Ground-state bootstrap of a soft mode with two components

On the whole of ℝ², with ħ = 1, H = ½(p_x² + p_y²) + V and
  V = −0.5(x² + y²) + 0.5(x² + y²)² + 0.5(x² + y²)³ + (x³ − 3xy²).
Bound the ground energy E₀ on both sides.

Bounds, including derived ones, are rounded outwards (lower ones down, upper ones up). Widths, growth factors and percentages come from the printed numbers.

Expanded, V = 0.5x⁶ + 1.5x⁴y² + 1.5x²y⁴ + 0.5y⁶ + 0.5x⁴ + x²y² + 0.5y⁴ + x³ − 3xy² − 0.5x² − 0.5y². The ground state is invariant under y → −y. The partial derivatives of V are
  V_x = 3x⁵ + 6x³y² + 3xy⁴ + 2x³ + 2xy² + 3x² − 3y² − x
  V_y = 3x⁴y + 6x²y³ + 3y⁵ + 2x²y + 2y³ − 6xy − y
Stationarity, ⟨[H, O]⟩ = 0, gives
  O = xp_x: ⟨p_x²⟩ = 3⟨x⁶⟩ + 6⟨x⁴y²⟩ + 3⟨x²y⁴⟩ + 2⟨x⁴⟩ + 2⟨x²y²⟩ + 3⟨x³⟩ − 3⟨xy²⟩ − ⟨x²⟩
  O = yp_y: ⟨p_y²⟩ = 3⟨x⁴y²⟩ + 6⟨x²y⁴⟩ + 3⟨y⁶⟩ + 2⟨x²y²⟩ + 2⟨y⁴⟩ − 6⟨xy²⟩ − ⟨y²⟩
  O = p_x: 3⟨x⁵⟩ + 6⟨x³y²⟩ + 3⟨xy⁴⟩ + 2⟨x³⟩ + 2⟨xy²⟩ + 3⟨x²⟩ − 3⟨y²⟩ − ⟨x⟩ = 0
So E₀ = ⟨ε⟩, with ε = 2x⁶ + 6x⁴y² + 6x²y⁴ + 2y⁶ + 1.5x⁴ + 3x²y² + 1.5y⁴ + 2.5x³ − 7.5xy² − x² − y².

Every state has ⟨O†O⟩ ≥ 0, and the ground state also has ⟨O†[H, O]⟩ ≥ 0, as O cannot lower its energy. For O = ∂_x + W, with a polynomial W, these are ⟨P⟩ ≥ 0 and ⟨N⟩ ≥ 0, where
  P = xV_x + W² − W_x, N = ½V_xx − 2WV_x + 0.5|∇W|², and likewise in the other variables.

From below:
  O = ∂_x + 1.1x + 0.5x² − 0.5y² + 0.7x³ + 0.7xy²: P₁ = 3.49x⁶ + 6.98x⁴y² + 3.49x²y⁴ + 0.7x⁵ − 0.7xy⁴ + 3.79x⁴ + 3.04x²y² + 0.25y⁴ + 4.1x³ − 4.1xy² − 1.89x² − 0.7y² − x − 1.1
  O = ∂_y + 1.1y − xy + 0.7x²y + 0.7y³: P₂ = 3.49x⁴y² + 6.98x²y⁴ + 3.49y⁶ − 1.4x³y² − 1.4xy⁴ + 4.54x²y² + 3.54y⁴ − 8.2xy² − 0.7x² − 1.89y² + x − 1.1
  ε − 0.5P₁ − 0.5P₂ = 0.255x⁶ + 0.765x⁴y² + 0.765x²y⁴ + 0.255y⁶ − 0.35x⁵ + 0.7x³y² + 1.05xy⁴ − 0.395x⁴ − 0.79x²y² − 0.395y⁴ + 0.45x³ − 1.35xy² + 0.295x² + 0.295y² + 1.1
This equals 1.07 + Σ vᵀGv, where the positive pivots of G's Gaussian elimination show that it is a sum of squares:
  v = (xy², x³, y², x², x, 1), G = [0.393, 0.186, 0.198, −0.128, −0.28, −0.0466; 0.186, 0.255, 0.151, −0.175, −0.28, 0.0155; 0.198, 0.151, 0.165, −0.1035, −0.2094, −0.025; −0.128, −0.175, −0.1035, 0.165, 0.2095, −0.025; −0.28, −0.28, −0.2094, 0.2095, 0.345, 0; −0.0466, 0.0155, −0.025, −0.025, 0, 0.03], pivots ≈ 0.39, 0.17, 0.046, 0.045, 0.0017, 0.0069
  v = (y³, x²y, xy, y), G = [0.255, 0.186, 0.327, −0.28; 0.186, 0.393, 0.327, −0.28; 0.327, 0.327, 0.537, −0.419; −0.28, −0.28, −0.419, 0.345], pivots ≈ 0.26, 0.26, 0.087, 0.0021
Hence E₀ ≥ 1.07.

From above:
  O = ∂_x + 4x: N₃ = −24x⁶ − 48x⁴y² − 24x²y⁴ − 8.5x⁴ − 7x²y² + 1.5y⁴ − 24x³ + 24xy² + 11x² + y² + 3x + 7.5
  O = ∂_y + 4y: N₄ = −24x⁴y² − 48x²y⁴ − 24y⁶ + 1.5x⁴ − 7x²y² − 8.5y⁴ + 48xy² + x² + 11y² − 3x + 7.5
  −ε − 0.105N₃ − 0.105N₄ = 0.52x⁶ + 1.56x⁴y² + 1.56x²y⁴ + 0.52y⁶ − 0.765x⁴ − 1.53x²y² − 0.765y⁴ + 0.02x³ − 0.06xy² − 0.26x² − 0.26y² − 1.575
This equals −2.16 + Σ vᵀGv:
  v = (xy², x³, y², x², x, 1), G = [0.584, 0.485, 0, −0.005, −0.583, −0.02; 0.485, 0.52, 0.005, 0, −0.594, 0.005; 0, 0.005, 0.421, 0.409, −0.01, −0.475; −0.005, 0, 0.409, 0.423, 0.005, −0.477; −0.583, −0.594, −0.01, 0.005, 0.694, 0; −0.02, 0.005, −0.475, −0.477, 0, 0.585], pivots ≈ 0.58, 0.12, 0.42, 0.026, 0.0058, 0.033
  v = (y³, x²y, y), G = [0.52, 0.488, −0.593; 0.488, 0.59, −0.591; −0.593, −0.591, 0.69], pivots ≈ 0.52, 0.13, 0.0047
Hence E₀ ≤ 2.16.

Give weight 1 to x and y and weight 3 to each momentum. Both conditions, for all O up to a total weight, and stationarity, for products of two such O, form a semidefinite program in the moments. Its least and greatest ⟨H⟩ bound E₀, and its duals are checked exactly. The width between the bounds is relative to the zero-point energy, E₀ − min V ≈ 1.79.

constraints | free moments | lower | upper | width | seconds
⟨V⟩ with position moments only | 15 | −0.5409 | none | — | 0.02
weight 3, without ⟨O†[H, O]⟩ ≥ 0 | 14 | 1.10 | none | — | 0.02
weight 3 (12 operators) | 19 | 1.10 | 1.90 | 0.45 | 0.05
weight 4 (21 operators) | 34 | 1.219 | 1.270 | 0.028 | 0.1
weight 5 (33 operators) | 52 | 1.2417 | 1.2482 | 0.0036 | 0.3
weight 6 (51 operators) | 70 | 1.244283 | 1.24446 | 9.9×10⁻⁵ | 1
weight 7 (75 operators) | 97 | 1.24432467 | 1.24432496 | 1.6×10⁻⁷ | 3

Trial states give E₀ ≤ 1.294 (Hartree product) and E₀ ≤ 1.24432477 (44 oscillator states a variable). The bootstrap's upper bound passes the first at weight 4.

With constraints left out at weight 5, each bound's distance from the opposite end of the best interval, [1.24432467, 1.24432477], grows by the factor in brackets:

restriction | lower | upper
no O above weight 3 mixes variables | 1.219 (×9.6) | 1.56 (×81)
⟨O†[H, O]⟩ ≥ 0 only to weight 4, stationarity kept | 1.2412 (×1.2) | 1.258 (×3.5)
⟨O†O⟩ only to weight 4 | 1.233 (×4.3) | 1.265 (×5.3)
no O of weight 5 acts on x | 1.232 (×4.7) | 1.268 (×6.1)
no O of weight 5 acts on y | 1.229 (×5.8) | 1.266 (×5.6)

The same constraints bound other means. The further columns are uncertified.

mean of | certified at weight 5 | a loose optimum at weight 3, without ⟨O†[H, O]⟩ ≥ 0 | Hartree product state
x | [−0.0035, 0.0039] | 0 within 10⁻⁴ | 0.031
x² | [0.2626, 0.2661] | 0.32 | 0.25
y² | [0.2625, 0.2662] | 0.32 | 0.25
x²y² | [0.0610, 0.0623] | 0.074 | 0.063
x⁴ | [0.1833, 0.1865] | 0.22 | 0.16
p_x² | [1.0329, 1.0397] | 1.03 | 1.06

O = y + 0.25xy − 0.12x²y − 0.12y³ has zero mean, ⟨O[H, O]⟩ ≤ 0.4057 and ⟨O²⟩ ≥ 0.2203, so E₁ − E₀ ≤ 1.842 (diagonalization gives 1.823). A Gaussian with variances 0.23 and 0.23 gives E₀ ≤ 1.361, above the best upper bound by 6.5% of the zero-point energy. The harmonic approximation min V + ½Σω, with min V ≈ −0.541 and ω ≈ 2.86, 2.98, gives 2.379, which is provably too high.